Quantum Max Cut on a tree with 10 vertices, with weights

On 10 qubits, hᵢⱼ = (1 − SWAPᵢⱼ)/2 projects on a singlet. Bound the top eigenvalue λ of Σ w hᵢⱼ over the 9 edges:
w = 3 on 4–8
w = 2 on 1–2, 3–4, 4–5, 6–7, 9–10
w = 1 on 2–3, 7–8, 8–9

Bounds are rounded outwards (lower ones down, upper ones up). Percentages come from the printed bounds, and the share of λ that the matching achieves is rounded down.

Any state's score bounds λ from below. A maximum cut, {1,3,5,6,8,10} | {2,4,7,9}, takes every edge, and scores 16/2 as a product state. Singlets on the matching 1–2, 4–8, 6–7, 9–10 leave 1/4 on the other edges, and score 9 + 7/4 = 10.75.

From above, a star of d edges has Σh ≤ (d+1)/2, so the positive parts of 2⟨h⟩ − 1 form a fractional matching. Its dual, yᵢ + yⱼ ≥ w with y = 3 on {4}, 2 on {7,9} and 1 on {1,2} (0 elsewhere), gives λ ≤ (16 + 9)/2 = 12.5.

Squares of Hermitian operators are nonnegative, and expand by h² = h and {hᵢⱼ, hᵢₖ} = (hᵢⱼ + hᵢₖ − hⱼₖ)/2. Images are under (6 10)(7 9).
  (6 − 5h₁,₂ − 2h₂,₃)² = 36 − 30h₁,₂ − 15h₂,₃ − 5h₁,₃, weight 7
  (10 − 4(h₃,₄ + h₄,₅) − 7h₄,₈)² = 100 − 42(h₃,₄ + h₄,₅) − 63h₄,₈ − 8h₃,₅ − 14(h₃,₈ + h₅,₈), weight 5
  (6 − 5h₆,₇ − 2h₇,₈)² = 36 − 30h₆,₇ − 15h₇,₈ − 5h₆,₈, weight 7, 2 images
The weighted sum is ≥ 0, with constant 7×36 + 5×100 + 2×7×36 = 1256. Dropping non-edges, each coefficient of −h should reach 105w:
  1–2: 7×30 = 210
  2–3: 7×15 = 105
  3–4: 5×42 = 210
  4–5: 5×42 = 210
  4–8: 5×63 = 315
  6–7, 9–10: 7×30 = 210
  7–8, 8–9: 7×15 = 105
So λ ≤ 1256/105 < 11.9620.

Diagonalization certifies 11.70037 ≤ λ ≤ 11.70038. Measured from the lower end, the stars are 6.8% off and these squares 2.2%. At level k of a hierarchy, a semidefinite program finds the best sum of squares of degree-k polynomials in Paulis or swaps:
  Pauli level 1 (31 moments): λ ≤ 16.0001, 37% off
  swap level 1 (385 moments): λ ≤ 11.7235, 0.20% off
  Pauli level 2 (385 moments, 0.2 s): λ ≤ 11.7070, 0.057% off
  swap level 1 plus products of two edges (621 moments, 0.3 s): λ ≤ 11.70055, 0.0015% off

Uncertified ⟨h⟩ at swap level 1 (in brackets, the top eigenstate), for one edge of each symmetry class: 0.95 (0.96) on 1–2, 0.45 (0.44) on 2–3, 0.59 (0.59) on 3–4, 0.61 (0.61) on 4–5, 0.76 (0.76) on 4–8, 0.97 (0.97) on 6–7, 0.41 (0.38) on 7–8.

Total spin 5 scores 0. For each lower total spin S, the top eigenvalue, and its bound from swap level 1 with ⟨hS²⟩ = S(S+1)⟨h⟩ imposed:
  S = 4, irrep [9,1], dimension 10 − 1 = 9: 5.001; bound 5.001
  S = 3, irrep [8,2], dimension 45 − 10 = 35: 7.349; bound 7.646
  S = 2, irrep [7,3], dimension 120 − 45 = 75: 9.563; bound 10.124
  S = 1, irrep [6,4], dimension 210 − 120 = 90: 11.700; bound 11.722
  S = 0, irrep [5,5], dimension 252 − 210 = 42: 11.002; bound 11.013
Only S = 1 has a bound reaching λ.

By the printed squares alone, the matching achieves 10.75/11.9620 ≥ 89.8% of λ.